Ground-state bootstrap of two coupled Kerr oscillators with three-photon driving

Bosonic modes a and b have, with no cut-off on the number of quanta,
  H = a†²a² + a†a − (a†³ + a³) + b†²b² + b†b − (b†³ + b³) − 2(a†b† + ab) − 0.5(a†b + b†a).
Bound its lowest eigenvalue E₀ on both sides.

Bounds, including derived ones, are rounded outwards (lower ones down, upper ones up). Widths and growth factors come from the printed numbers, and keep two significant digits.

Means are taken in a ground state, averaged over (a, b) → (b, a) and complex conjugation, so they are real. The equations of motion are
  [a, H] = 2a†a² − 3a†² + a − 2b† − 0.5b
  [b, H] = 2b†b² − 3b†² − 2a† − 0.5a + b
Stationarity, ⟨[O, H]⟩ = 0, gives
  O = a: 2⟨a†a²⟩ − 3⟨a²⟩ + ⟨a⟩ − 2.5⟨b⟩ = 0
  O = a²: 4⟨a†a³⟩ − 6⟨a†a²⟩ + 4⟨a²⟩ − ⟨ab⟩ − 4⟨b†a⟩ − 6⟨a⟩ = 0
  O = ab: 2⟨a†a²b⟩ + 2⟨b†ab²⟩ − 3⟨b†a²⟩ − 3⟨b†²a⟩ − 0.5⟨a²⟩ − 2⟨a†a⟩ + 2⟨ab⟩ − 0.5⟨b²⟩ − 2⟨b†b⟩ − 2 = 0
  O = a³: 6⟨a†a⁴⟩ − 9⟨a†²a²⟩ + 9⟨a³⟩ − 1.5⟨a²b⟩ − 6⟨b†a²⟩ − 18⟨a†a⟩ − 6 = 0
  O = b³: 6⟨b†b⁴⟩ − 9⟨b†²b²⟩ − 1.5⟨ab²⟩ − 6⟨b†²a⟩ + 9⟨b³⟩ − 18⟨b†b⟩ − 6 = 0
No operator lowers the ground energy, so ⟨O†[H, O]⟩ ≥ 0:
  O = a: −2⟨a†²a²⟩ + 3⟨a³⟩ − ⟨a†a⟩ + 2⟨ab⟩ + 0.5⟨b†a⟩ ≥ 0
  O = a†: 2⟨a†²a²⟩ − 3⟨a³⟩ + 5⟨a†a⟩ − 2⟨ab⟩ − 0.5⟨b†a⟩ + 1 ≥ 0
  O = a†a: 9⟨a³⟩ + 2⟨ab⟩ + 0.5⟨b†a⟩ ≥ 0
  O = a†b: 2⟨a†²b†a²b⟩ − 2⟨a†b†²ab²⟩ − 3⟨b†a³b⟩ + 3⟨a†ab³⟩ + 2⟨a†a²b⟩ + 0.5⟨a†b†a²⟩ + 4⟨a†b†ab⟩ − 2⟨b†ab²⟩ − 0.5⟨b†²ab⟩ − 2⟨b†²b²⟩ + 3⟨b³⟩ + 4⟨ab⟩ + 0.5⟨b†a⟩ ≥ 0

By themselves, squares O†O with O above degree 2 add nothing, since their leading terms can't cancel. They count in the rows that impose both ⟨O†O⟩ ≥ 0 and ⟨O†[H, O]⟩ ≥ 0. The table has the least and greatest ⟨H⟩ that the constraints allow, for all O up to a degree, from exactly checked semidefinite duals. The width between them is relative to 0.822, the best upper bound's gain over the best coherent state, whose energy is about −12.202.

constraints | free moments | lower | upper | width | seconds
squares only | 21 | −13.960 | none | — | 0.03
both, degree 2 | 33 | −13.960 | −2.367 | 14 | 0.09
both, degree 3 | 74 | −13.0262 | −5.191 | 9.5 | 0.6
both, degree 4 | 133 | −13.0237612 | −8.346 | 5.7 | 5
both, degree 5 | 216 | −13.023755784 | −11.192 | 2.2 | 51

A trial state with 30 oscillator states a mode gives E₀ ≤ −13.023755696. With constraints left out at degree 4, each bound's distance from the opposite end of the best interval, [−13.023755784, −13.023755696], grows by the factor in brackets:

restriction | lower | upper
O above degree 2 only annihilates | −13.257 (×42000) | −2.984 (×2.1)
O above degree 2 has at most one creation operator | −13.02418 (×77) | −7.230 (×1.2)
no O above degree 2 mixes modes | −13.0253 (×280) | −4.790 (×1.8)
⟨O†[H, O]⟩ ≥ 0 only to degree 3, stationarity kept | −13.0237641 (×1.5) | −8.289 (×1.0)
⟨O†O⟩ only to degree 3 | −13.02404 (×52) | −7.118 (×1.3)

With ⟨H⟩ at most the trial state's energy, the constraints bound other means, beside uncertified values.

mean of | certified at degree 4 | an optimum with squares only
a†a | [3.48432, 3.48437] | 3.56
a†²a² | [13.24462, 13.24489] | 12.41
a† + a | [3.71740, 3.71751] | 1.43
a†² + a² | [7.15886, 7.15908] | 2.92
a†b + b†a | [6.94905, 6.94929] | 2.92
a†b† + ab | [7.08814, 7.08822] | 7.51
a†b†ab | [12.86398, 12.86417] | 15.07

The best coherent state, rounded to a = 1.9 and b = 1.9, gives E₀ ≤ −12.201. The ratio ⟨a†²a²⟩/⟨a†a⟩² is in [1.0909, 1.0910], so the quanta are bunched. The variance of i(a† − a) is in [0.8095, 0.8099], below the vacuum's 1. The covariance of a†a and b†b is positive, in [0.72314, 0.72369].